Ground-state phase diagram of the Ising model on the hexagonal lattice of chains

The infinite hexagonal lattice of chains consists of the integer points (x, y, z), with metric R² = 3x² + 3xy + 3y² + 2z². Each site has a spin σ = ±1, and H = Σ J σᵢσⱼ + Σ Y σᵢσⱼσₖσₗ, counting each pair once, with couplings labelled by symmetry class. Y acts on every image of the tetrahedron (0,0,0), (1,0,0), (0,1,0), (0,0,1) (12 per site).

class | R² | example | pairs per site
1 | 2 | (0,0,0) to (0,0,1) | 1
2 | 3 | (0,0,0) to (1,0,0) | 3
3 | 5 | (0,0,0) to (1,0,1) | 6

Bound the ground-state energy per site, E₀, for all real J₁, J₂, J₃ and Y.

With spatial averages C = ⟨σᵢσⱼ⟩ and U = ⟨σᵢσⱼσₖσₗ⟩, the energy per site is E = J₁C₁ + 3J₂C₂ + 6J₃C₃ + 12YU. An inequality that holds in every state of a small cluster can be averaged over all the cluster's symmetry images. That makes it a linear constraint on these moments in any configuration, periodic or not. Below, a, b, c, … are the values on a cluster's sites, in order, and brackets give the classes of their pairs.

On the tetrahedron a (0,0,0), b (1,0,0), c (0,1,0), d (0,0,1), add these lines, whose means follow the arrows:
  −ad → −C₁
  −bc → −C₂
  abcd → U
Over 2⁴ states the least sum is −1, so L₁ = 1 − C₁ − C₂ + U ≥ 0.
On the sites of L₁, add:
  ad → C₁
  −bc → −C₂
  −abcd → −U
Over 2⁴ states the least sum is −1, so L₂ = 1 + C₁ − C₂ − U ≥ 0.
On the tetrahedron a (0,0,0), b (1,0,0), c (0,1,0), d (0,0,1) [ad in class 1; ab, ac, bc in 2; bd, cd in 3; abcd in U], ⟨(1−a)(1+b)(1+c)(1+d) + (1+a)(1−b)(1−c)(1−d)⟩ = 2 − 2C₁ − 2C₂ + 4C₃ − 2U, so L₃ = 1 − C₁ − C₂ + 2C₃ − U ≥ 0.
On the sites of L₃, ⟨(1−a)(1+b)(1+c)(1−d) + (1+a)(1−b)(1−c)(1+d)⟩ = 2 + 2C₁ − 2C₂ − 4C₃ + 2U, so L₄ = 1 + C₁ − C₂ − 2C₃ + U ≥ 0.
On the sites of L₃, ⟨(1−a)(1−b)(1−c)(1+d) + (1+a)(1+b)(1+c)(1−d)⟩ = 2 − 2C₁ + 6C₂ − 4C₃ − 2U, so L₅ = 1 − C₁ + 3C₂ − 2C₃ − U ≥ 0.
On the sites of L₃, ⟨(1−a)(1−b)(1−c)(1−d) + (1+a)(1+b)(1+c)(1+d)⟩ = 2 + 2C₁ + 6C₂ + 4C₃ + 2U, so L₆ = 1 + C₁ + 3C₂ + 2C₃ + U ≥ 0.
On a (0,0,0), b (1,0,0), c (0,1,0), d (0,0,1), e (1,0,1), add:
  −(ad + be) → −2C₁
  2de → 2C₂
  −(ae + bd + cd + ce) → −4C₃
  abcd + abce → 2U
Over 2⁵ states the least sum is −2, so L₇ = 1 − C₁ + C₂ − 2C₃ + U ≥ 0.
On the sites of L₇, add:
  ad + be → 2C₁
  2de → 2C₂
  ae + bd + cd + ce → 4C₃
  −(abcd + abce) → −2U
Over 2⁵ states the least sum is −2, so L₈ = 1 + C₁ + C₂ + 2C₃ − U ≥ 0.
On a (0,0,0), b (1,0,0), c (0,1,0), d (0,0,1), e (1,0,1), f (0,1,1), add:
  −2(ad + be + cf) → −6C₁
  ab + ac + bc + de + df + ef → 6C₂
  −2(ae + af + bd + bf + cd + ce) → −12C₃
  7(abcd + abce + abcf + adef + bdef + cdef) → 42U
Over 2⁶ states the least sum is −18, so L₉ = 3 − C₁ + C₂ − 2C₃ + 7U ≥ 0.
On the sites of L₉, add:
  2(ad + be + cf) → 6C₁
  ab + ac + bc + de + df + ef → 6C₂
  2(ae + af + bd + bf + cd + ce) → 12C₃
  −7(abcd + abce + abcf + adef + bdef + cdef) → −42U
Over 2⁶ states the least sum is −18, so L₁₀ = 3 + C₁ + C₂ + 2C₃ − 7U ≥ 0.

These enclose a polytope with 8 vertices. As E is linear, its least value at a vertex bounds E₀ from below.

vertex | k with Lₖ = 0 | C₁ | C₂ | C₃ | U | E
I | 1, 2, 3, 4, 5, 7, 10 | 1 | 1 | 1 | 1 | J₁ + 3J₂ + 6J₃ + 12Y
II | 1, 3, 5, 6, 7, 9 | 1 | −1/3 | −1/3 | −1/3 | J₁ − J₂ − 2J₃ − 4Y
III | 1, 2, 3, 4, 6, 8, 9 | −1 | 1 | −1 | −1 | 3J₂ − J₁ − 6J₃ − 12Y
IV | 2, 4, 5, 6, 8, 10 | −1 | −1/3 | 1/3 | 1/3 | 2J₃ + 4Y − J₁ − J₂
V | 4, 5, 6, 7, 9 | −1/3 | −1/3 | 1/3 | −1/3 | (6J₃ − J₁ − 3J₂ − 12Y)/3
VI | 1, 4, 7, 9 | 1/3 | 1/3 | 1/3 | −1/3 | (J₁ + 3J₂ + 6J₃ − 12Y)/3
VII | 3, 5, 6, 8, 10 | 1/3 | −1/3 | −1/3 | 1/3 | (J₁ − 3J₂ − 6J₃ + 12Y)/3
VIII | 2, 3, 8, 10 | −1/3 | 1/3 | −1/3 | 1/3 | (3J₂ + 12Y − J₁ − 6J₃)/3

Periodic structures realize these:
I: σ = +1 everywhere.
II: σ = −1 only where y ≡ 0 mod 2 (2-site cell).
III: σ = −1 only where z ≡ 0 mod 2 (2-site cell).
IV: σ = −1 only where y + z ≡ 0 mod 2 (2-site cell).
V: σ = +1 only where x − y − z ≡ 0 mod 3 (3-site cell).
VI: σ = −1 only where 2x − 2y + 3z ≡ 0 mod 6 (6-site cell).
VII: σ = −1 only where 2x − 2y + 3z ≡ 0, 1, 4 mod 6 (6-site cell).
VIII: σ = +1 only where 2x − 2y + 3z ≡ 0, 2 mod 6 (6-site cell).

As all 8 are realized, the bound is always exact. A realized vertex is a ground state wherever no adjacent vertex (in brackets) is lower, for example:
VI: J₁ + 3J₂ + 6J₃ + 24Y ≥ 0 (I), J₁ ≥ 3J₂ + 6J₃ (II), 3J₂ ≥ 2J₁ + 12J₃ + 12Y (III), J₁ + 3J₂ ≤ 0 (V).
VII: J₁ + 6J₂ + 12J₃ + 12Y ≥ 0 (I), J₁ ≥ 12Y (II), 3J₂ ≥ J₁ + 3J₃ + 12Y (III), 3J₃ ≥ J₁ (IV), 3J₂ ≥ J₁ (VIII).
VIII: 2J₁ + 3J₂ + 12J₃ + 12Y ≥ 0 (I), 3J₂ ≥ J₁ + 6J₃ + 24Y (III), 6J₃ ≥ J₁ + 3J₂ (IV), J₁ ≥ 3J₂ (VII).

The last table starts from the box in which each moment has its own range, and admits the Lₖ by cluster size. It counts the region's vertices and those that a structure realizes. The searches whose results were kept took 0.4 s, with candidate clusters and inequalities already listed.

inequalities | vertices | realized | relative volume
none | 16 | 2 | 27.0
up to 4 sites | 6 | 4 | 1.33
up to 5 sites | 8 | 6 | 1.17
up to 6 sites | 8 | 8 | 1.00